The lowest level of charges 2 and −1 in a plane at R = 0.48, by local energies

In atomic units and in the 2D continuum, one electron has h = −∇²/2 − 2/r₁ + 1/r₂, with the two centres fixed 0.48 apart. Bound its lowest energy E.

Final and intermediate bounds are rounded outwards (lower ones down, upper ones up), with their coefficients and those of P rounded in the safe direction. Gaps come from the printed bounds.

1. One centre. Dropping 1/r₂ leaves an atom, whose lowest level here has n = 1/2: E ≥ −2²/(1/2) = −8.

2. Separation. Put ξ = (r₁ + r₂)/0.48, η = (r₂ − r₁)/0.48, x = (1 − η)/2 and ψ = (ξ + c)^σ·e^(βη − pξ)P(x), with σ = 0.48/(2p) − 1/2. Then hψ/ψ + 2p²/0.48² = (GP/P − f)/(2r₁r₂), where y = 1/(ξ + c),
f = σ[2pc + σ − 2(p(c² − 1) + c(σ − 1/2))y + (σ − 1)(c² − 1)y²] and GP = x(1 − x)(4(p² − β²)P + 4βP′ − P″) + (1 − 2x)((β − 1.44)P − (1/2)P′).
By Barta's inequality, P > 0 and GP ≥ P·max f prove that h is at least −2p²/R², with R the distance between the centres. P comes from the power series, and a polynomial is nonnegative on [0, 1] if its coefficients' running sums are.
At p = 0.85, σ = 0.48/1.7 − 1/2 ≈ −0.21765, and c = 1.4 gives f ≤ −0.470 − 0.082y + 0.255y² ≤ −0.459 for 0 < y ≤ 1/2.4.
With β = 0.8, P = 1 − 0.4x has GP + 0.459P = 0.019 + 0.0024x + 0.306x² + 0.132x³, with running sums 0.019, 0.0214, 0.3274, 0.4594.
So E ≥ −2·0.85²/0.48² = −7225/1152 ≥ −6.2718.
At p = 0.83, σ = 0.48/1.66 − 1/2 ≈ −0.21084, and c = 1.4 gives f ≤ −0.4455 − 0.0836y + 0.2451y² ≤ −0.4377 for 0 < y ≤ 1/2.4.
With β = 0.8, P = 1 − 0.405x − 0.048x² has GP + 0.4377P = 0.0002 + 0.0005315x + 0.0132924x² + 0.3155892x³ + 0.0093888x⁴, with running sums 0.0002, 0.0007315, 0.0140239, 0.3296131, 0.3390019.
So E ≥ −2·0.83²/0.48² = −6889/1152 ≥ −5.9801.
At p = 0.823, σ = 0.48/1.646 − 1/2 ≈ −0.20838, and c = 1.4 gives f ≤ −0.4367 − 0.0840y + 0.2418y² ≤ −0.4297 for 0 < y ≤ 1/2.4.
With β = 0.6, P = 1 − 0.821x + 0.164x² − 0.046x³ has GP + 0.4297P = 0.0002 + 0.0027723x + 0.000606364x² + 0.01227006x³ − 0.01263636x⁴ + 0.058388536x⁵, with running sums 0.0002, 0.0029723, 0.003578664, 0.015848724, 0.003212364, 0.0616009.
So E ≥ −2·0.823²/0.48² ≥ −5.8796.

3. The reverse inequality. If GP ≤ fP everywhere, ψ is a trial state with energy at most −2p²/0.48². With c = 1.4, p = 0.812 gives f ≥ −0.42301 − 0.08451y + 0.23637y² ≥ −0.4306.
With β = 0.6, P = 1 − 0.818x + 0.144x² − 0.05x³ − 0.006x⁴ has GP + 0.4306P = −0.0004 − 0.0009348x − 0.004623168x² − 0.002934288x³ − 0.107434544x⁴ + 0.100204544x⁵ + 0.007184256x⁶, with running sums −0.0004, −0.0013348, −0.005957968, −0.008892256, −0.1163268, −0.016122256, −0.008938.
So E ≤ −2·0.812²/0.48² ≤ −5.7234.

Result: −5.8796 ≤ E ≤ −5.7234. Relative to the trial state's total binding, 5.7234, the gaps are 39.8% (one centre), 9.6% (P of degree 1), 4.5% (P of degree 2) and 2.7% (P of degree 3). Numerical separation gives −5.8257 (uncertified), 0.0539 above the lower bound and 0.1023 below the upper. At p = 0.823, the best functions of ξ and η would have max f ≈ −0.43318 and min GP/P ≈ −0.42671 (uncertified), where the proof has −0.4297 for both.
With the centres' own energy −2/0.48, the total lies between −10.0463 and −9.8900, at least 1.89 below the separated limit −8.

Second case. One electron has h = −∇²/2 − 2/r₁ + 1/r₂, with the two centres fixed 0.72 apart.

1. One centre. As in the last case.

2. Separation. Put ξ = (r₁ + r₂)/0.72, η = (r₂ − r₁)/0.72, x = (1 − η)/2 and ψ = (ξ + c)^σ·e^(βη − pξ)P(x), with σ = 0.72/(2p) − 1/2. Then hψ/ψ + 2p²/0.72² = (GP/P − f)/(2r₁r₂), where y = 1/(ξ + c),
f = σ[2pc + σ − 2(p(c² − 1) + c(σ − 1/2))y + (σ − 1)(c² − 1)y²] and GP = x(1 − x)(4(p² − β²)P + 4βP′ − P″) + (1 − 2x)((β − 2.16)P − (1/2)P′).
At p = 1.32, σ = 0.72/2.64 − 1/2 ≈ −0.22727, and c = 1.254 gives f ≤ −0.7007 − 0.0710y + 0.1597y² ≤ −0.7007 for 0 < y ≤ 1/2.254.
With β = 1.3, P = 1 − 0.319x has GP + 0.7007P = 0.0002 + 0.0026167x + 0.8336576x² + 0.0668624x³, with running sums 0.0002, 0.0028167, 0.8364743, 0.9033367.
So E ≥ −2·1.32²/0.72² = −121/18 ≥ −6.7223.
At p = 1.307, σ = 0.72/2.614 − 1/2 ≈ −0.22456, and c = 1.26 gives f ≤ −0.6891 − 0.0651y + 0.1616y² ≤ −0.6862 for 0 < y ≤ 1/2.26.
With β = 1.1, P = 1 − 0.748x + 0.117x² − 0.043x³ has GP + 0.6862P = 0.0002 + 0.0023984x − 0.001951608x² + 0.00385494x³ + 0.15756064x⁴ + 0.085698828x⁵, with running sums 0.0002, 0.0025984, 0.000646792, 0.004501732, 0.162062372, 0.2477612.
So E ≥ −2·1.307²/0.72² ≥ −6.5905.
At p = 1.3054, σ = 0.72/2.6108 − 1/2 ≈ −0.22422, and c = 1.256 gives f ≤ −0.68498 − 0.06982y + 0.15854y² ≤ −0.68477 for 0 < y ≤ 1/2.256.
With β = 1, P = 1 − 0.9505x + 0.2785x² − 0.0916x³ − 0.0001x⁴ − 0.0071x⁵ − 0.0017x⁶ has GP + 0.68477P = 0.00002 − 0.000017245x + 0.00034085868x² + 0.00065505856x³ + 0.000981538536x⁴ − 0.00096855444x⁵ + 0.00462195452x⁶ + 0.052063893856x⁷ + 0.004787670288x⁸, with running sums 0.00002, 0.000002755, 0.00034361368, 0.00099867224, 0.001980210776, 0.001011656336, 0.005633610856, 0.057697504712, 0.062485175.
So E ≥ −2·1.3054²/0.72² ≥ −6.5744.

3. The reverse inequality. If GP ≤ fP everywhere, ψ is a trial state with energy at most −2p²/0.72². With c = 1.256, p = 1.3008 gives f ≥ −0.679646 − 0.070163y + 0.157717y² ≥ −0.68745.
With β = 1, P = 1 − 0.9451x + 0.26981x² − 0.09155x³ − 0.00347x⁴ − 0.00993x⁵ − 0.00457x⁶ − 0.00251x⁷ has GP + 0.68745P = −0.000000435x − 0.000049926956x² + 0.0000339138696x³ − 0.0001322917816x⁴ − 0.0000441274152x⁵ − 0.0001564102376x⁶ − 0.0781680905784x⁷ + 0.0701595444736x⁸ + 0.0069484896256x⁹, with running sums 0, −0.000000435, −0.000050361956, −0.0000164480864, −0.000148739868, −0.0001928672832, −0.0003492775208, −0.0785173680992, −0.0083578236256, −0.001409334.
So E ≤ −2·1.3008²/0.72² ≤ −6.5280.

Result: −6.5744 ≤ E ≤ −6.5280. Relative to the trial state's total binding, 6.5280, the gaps are 22.5% (one centre), 3.0% (P of degree 1), 0.96% (P of degree 3) and 0.71% (P of degree 6). Numerical separation gives −6.5626 (uncertified). At p = 1.3054, the best functions of ξ and η would have max f ≈ −0.686431 and min GP/P ≈ −0.684330 (uncertified), where the proof has −0.68477 for both.
With the centres' own energy −2/0.72, the total lies between −9.3522 and −9.3057, at least 1.3057 below the separated limit −8.